Cluster expansion of a lattice gas on the checkerboard lattice: how to share the energy among clusters

The infinite checkerboard lattice consists of the integer points (x, y) with x + y odd, with metric R² = x² + y². Only symmetries that also keep the grid of points with x and y both even count. Each site has an occupation n = 0 or 1, and H = Σ V nᵢnⱼ + Σ W nᵢnⱼnₖ + Σ Y nᵢnⱼnₖnₗ − Σ μ nᵢ, counting each pair once, with couplings labelled by symmetry class. W acts on every image of the right triangle (−1,0), (1,0), (0,1) (2 per site). Y acts on every image of the square (1,0), (0,1), (2,1), (1,2) (1/2 per site).

class | R² | example | pairs per site
1 | 2 | (1,0) to (0,1) | 2
2 | 4 | (−1,0) to (1,0) | 1
3 | 8 | (−1,0) to (1,2) | 2

Bound the ground-state energy per site, E₀, for (V₁, V₂, V₃, W, Y, μ) = (6, 4, 3, 1, 2, 17), (5, −1, 1, 1, −1, 2) and (5, −1, 1, 1, −1, 22).

With spatial averages θ = ⟨n⟩, P = ⟨nᵢnⱼ⟩, T = ⟨nᵢnⱼnₖ⟩ and U = ⟨nᵢnⱼnₖnₗ⟩, the energy per site is E = 2V₁P₁ + V₂P₂ + 2V₃P₃ + 2WT + (1/2)YU − μθ. If a cluster's energy ε averages to E over its symmetry images, then E₀ ≥ min ε. Equal shares divide each coefficient by the number of such terms in the cluster. Optimized shares, from a linear program, move weight between terms that are congruent under the lattice's symmetries. Consistent marginals also allow differences of congruent products that are not in H, which average to zero too. Every bound is checked exactly on all states. The clusters need not be nested, and a site's letter also stands for its value.

sites | cluster | terms in θ, P₁, P₂, P₃, T, U | states up to symmetry
8 | a (0,−1), b (−1,0), c (1,0), d (0,1), e (2,1), f (1,2), g (3,2), k (2,3) | 8, 10, 4, 4, 8, 1 | 76
9 | a (1,−2), b (0,−1), c (2,−1), d (−1,0), e (1,0), f (3,0), g (0,1), k (2,1), l (1,2) | 9, 12, 4, 6, 8, 2 | 168
12 | a (0,−1), b (2,−1), c (−1,0), d (1,0), e (3,0), f (0,1), g (2,1), k (−1,2), l (1,2), m (3,2), o (0,3), p (2,3) | 12, 16, 8, 8, 16, 1 | 570

For (6, 4, 3, 1, 2, 17), take particles only at (1,0), (0,1), (2,1), (1,2), with periods (4,0), (0,4) (8-site 2×2 cell). Its moments (θ, P₁, P₂, P₃, T, U) are (1/2, 1/4, 0, 0, 0, 1/4), so E₀ ≤ −21/4. The table gives a lowest state of each cluster under equal shares, and its lower bounds. Gaps, in brackets, are relative to the ordering energy (a uniformly random configuration’s energy minus this one’s), −43/16 + 21/4 = 41/16. An entry “same” repeats the bound to its left.

sites | lowest state | equal | optimized | marginals
8 | 01011010 | −61/10 (33%) | −37/7 (1.4%) | same
9 | 011000001 | −17/3 (16%) | −21/4 | same
12 | 111010010111 | −25/3 (120%) | −37/7 (1.4%) | −21/4

So E₀ = −21/4. On 8 sites equal shares pick 01011010, which, averaged over the cluster's symmetries, gives ⟨ac⟩ = 1/2 but ⟨ab⟩ = 0, although these are congruent. On 12 sites optimized shares still allow 000001101000 (2/7), 001011110100 (2/7), 001110000011 (2/7) and 111010010111 (1/7), which give ⟨dfg⟩ = 1/14 but ⟨abd⟩ = 1/7.

For (5, −1, 1, 1, −1, 2), take particles only where y ≡ 0 mod 3 (6-site cell). Its moments are (1/3, 0, 1/6, 0, 0, 0), so E₀ ≤ −5/6. Gaps, in brackets, are relative to the ordering energy, 63/32 + 5/6 = 269/96. Consistent marginals gain nothing over optimized shares on these clusters.

sites | lowest state | equal | optimized
8 | 01001001 | −1 (5.9%) | −5/6
9 | 000111000 | −7/6 (12%) | −5/6
12 | 001110000011 | −13/12 (8.9%) | −5/6

So E₀ = −5/6. On 8 sites equal shares pick 01001001, which gives ⟨c⟩ = 1/4 but ⟨a⟩ = 1/2.

For (5, −1, 1, 1, −1, 22), take vacancies only where y ≡ 0 mod 3 (6-site cell). Its moments are (2/3, 1/3, 1/2, 1/3, 1/6, 0), so E₀ ≤ −65/6. Gaps, in brackets, are relative to the ordering energy, −257/32 + 65/6 = 269/96. Consistent marginals gain nothing over optimized shares on these clusters.

sites | lowest state | equal | optimized
8 | 11011011 | −23/2 (24%) | −65/6
9 | 100111001 | −205/18 (20%) | −65/6
12 | 111011110111 | −37/3 (54%) | −65/6

So E₀ = −65/6. On 8 sites equal shares pick 11011011, which gives ⟨cd⟩ = 0 but ⟨ab⟩ = 1.

The linear programs for the two largest clusters took 0.07 s on 9 sites and 0.2 s on 12 sites.